Ising model on the body-centred tetragonal lattice, with J₁, J₂, J₄, W and h

The infinite body-centred tetragonal lattice consists of the integer points (x, y, z) with all three coordinates even or all odd, with metric R² = x² + y² + 3z². Each site has a spin σ = ±1, and H = Σ J σᵢσⱼ + Σ W σᵢσⱼσₖ − Σ h σᵢ, counting each pair once, with couplings labelled by symmetry class. W acts on every image of the triangle (0,0,0), (2,0,0), (1,1,1) (8 per site).

class | R² | example | pairs per site
1 | 4 | (0,0,0) to (2,0,0) | 2
2 | 5 | (0,0,0) to (1,1,1) | 4
4 | 12 | (0,0,0) to (0,0,2) | 1

Bound the ground-state energy per site, E₀, for (J₁, J₂, J₄, W, h) = (6, 1, 2, 2, 17), (3, 2, 1, 1, 3) and (6, 5, −2, 3, 4).

With spatial averages M = ⟨σ⟩, C = ⟨σᵢσⱼ⟩ and T = ⟨σᵢσⱼσₖ⟩, the energy per site is E = 2J₁C₁ + 4J₂C₂ + J₄C₄ + 8WT − hM. An inequality that holds in every state of a small cluster can be averaged over all the cluster's symmetry images. That makes it a linear constraint on these moments in any configuration, periodic or not. Below, a, b, c, … are the values on a cluster's sites, in order, and brackets give the classes of their pairs. Each step adds a constraint that the last optimum violates, and minimizes E again. The steps were picked from a wider search, with the final certificate known.

For (6, 1, 2, 2, 17), E = −17M + 12C₁ + 4C₂ + 2C₄ + 16T. Term by term, E ≥ −51 at the moments (M, C₁, C₂, C₄, T) = (1, −1, −1, −1, −1).
On the pair a (0,0,0), b (2,0,0) [in class 1], L₁ = ⟨(1−a)(1−b)⟩ = 1 − 2M + C₁ ≥ 0. It was −2 at the last optimum; now linear programming gives E ≥ −34 at (0, −1, −1, −1, −1).
On the triangle a (0,0,0), b (1,1,1), c (0,0,2) [ab, bc in class 2; ac in 4], ⟨(a+b+c)²⟩ = 3 + 4C₂ + 2C₄ ≥ 1, as the sum is odd, so L₂ = 1 + 2C₂ + C₄ ≥ 0. It was −2; now E ≥ −30 at (0, −1, −1, 1, −1).
On (0,0,0), (2,0,0), (1,1,1) [ab in 1; ac, bc in 2], (a+b+c)² ≥ 1 gives L₃ = 1 + C₁ + 2C₂ ≥ 0. It was −2, but (0, −1, 0, −1, −1) still reaches −30.
On (0,0,0), (2,0,0), (1,1,1) [ab in 1; ac, bc in 2; abc in T], L₄ = ⟨(1−a)(1−b)(1+c)⟩ = 1 − M + C₁ − 2C₂ + T ≥ 0. It was −1; now E ≥ −83/3 at (1/3, −1/3, −1/3, −1/3, −1).
On the tetrahedron a (0,0,0), b (2,0,0), c (1,−1,1), d (1,1,1), add these lines, whose means follow the arrows:
  a + b + c + d → 4M
  2(ab + cd) → 4C₁
  2(ac + ad + bc + bd) → 8C₂
  3(abc + abd + acd + bcd) → 12T
Over 2⁴ states the least sum is −4, so L₅ = 1 + M + C₁ + 2C₂ + 3T ≥ 0. It was −8/3; now E ≥ −23 at (1, 1, 0, −1, −1).
On (0,0,0), (1,1,1) [in class 2], L₆ = ⟨(1−a)(1−b)⟩ = 1 − 2M + C₂ ≥ 0. It was −1; now E ≥ −37/2 at (1/2, 0, 0, −1, −1/2).
On (0,0,0), (0,0,2) [in class 4], L₇ = ⟨(1−a)(1−b)⟩ = 1 − 2M + C₄ ≥ 0. It was −1; now E ≥ −33/2 at (1/2, 0, 0, 0, −1/2).
The certificate is E + 33/2 = (35/8)L₁ + (55/16)L₄ + (67/16)L₅ + (5/2)L₆ + 2L₇, in which no term is negative. From above, a search of periodic cells suggests σ = −1 only where x + y + z ≡ 0 mod 4 (4-site cell). Per cell 4 of 8, 8 of 16 and 2 of 4 pairs are antiparallel, which matches the optimum, so E₀ = −33/2.
Relative to the ordering energy (a uniformly random configuration’s energy minus this one’s), 33/2, the gap went 209%, 106%, 82%, 82%, 68%, 39%, 12%, 0, and dropping one constraint reopens it to 15% (L₁), 35% (L₄), 68% (L₅), 15% (L₆) or 12% (L₇). The simpler choice of σ = −1 only where x − y ≡ 0 mod 4 (2-site cell) has moments (0, −1, 0, 1, 0), so the certificate's nonzero terms are L₆ = 1 and L₇ = 2, and it lies (5/2)·1 + 2·2 = 13/2 above the lower bound.

For (3, 2, 1, 1, 3), E = −3M + 6C₁ + 8C₂ + C₄ + 8T. With L₁ to L₇, E ≥ −7 at (0, −1, 0, −1, 0).
The certificate is E + 7 = (17/6)L₁ + L₂ + (1/3)L₃ + (8/3)L₅ + (1/6)(1 + C₁). Take σ = −1 only where x + y + z ≡ 0, 1 mod 4 (4-site cell). Per cell 8 of 8, 8 of 16 and 4 of 4 pairs are antiparallel, which matches the optimum, so E₀ = −7.
Relative to the ordering energy, 7, dropping one constraint reopens the gap to 14% (L₁), 9.5% (L₃) or 100% (L₅). Dropping just L₂ costs nothing. For general couplings the multipliers are (8W + 3h)/6 on L₁, J₄ on L₂, (6J₂ − 3J₄ − 8W)/3 on L₃, 8W/3 on L₅ and (12J₁ − 12J₂ + 6J₄ − 8W − 3h)/6 on (1 + C₁). Varying W alone, the proof holds for 0 ≤ W ≤ 9/8.

For (6, 5, −2, 3, 4), E = −4M + 12C₁ + 20C₂ − 2C₄ + 24T. With L₁ to L₇, E ≥ −50/3 at (1/3, −1/3, −1/3, 1, −1/9).
On the tetrahedron a (0,0,0), b (2,0,0), c (1,−1,1), d (1,1,1) [ab, cd in 1; ac, ad, bc, bd in 2], ⟨(a+b+c+d−1)²⟩ = 5 − 8M + 4C₁ + 8C₂ ≥ 1, so L₈ = 1 − 2M + C₁ + 2C₂ ≥ 0. It was −2/3; now E ≥ −16 at (1/2, 0, 0, 1, −1/2).
The certificate is E + 16 = (3/2)L₄ + (15/2)L₅ + 2L₆ + 3L₈ + 2(1 − C₄). Take σ = −1 only at (0,0,0), with periods (2,2,0), (2,−2,0), (0,0,2) (4-site cell). Per cell 4 of 8, 8 of 16 and 0 of 4 pairs are antiparallel, which matches the optimum, so E₀ = −16.
Relative to the ordering energy, 16, the gap went 4.2%, 0, and dropping one constraint reopens it to 131% (L₅), 13% (L₆) or 4.2% (L₈). Dropping just L₄ costs nothing. As T = −1/2 + (1/8)L₄ + (7/24)L₅ + (1/2)L₆ − (5/12)L₈, any configuration within ε of E₀ has −1/2 − (5/36)ε ≤ T ≤ −1/2 + (1/4)ε.

The searches whose results were kept took 0.8 s.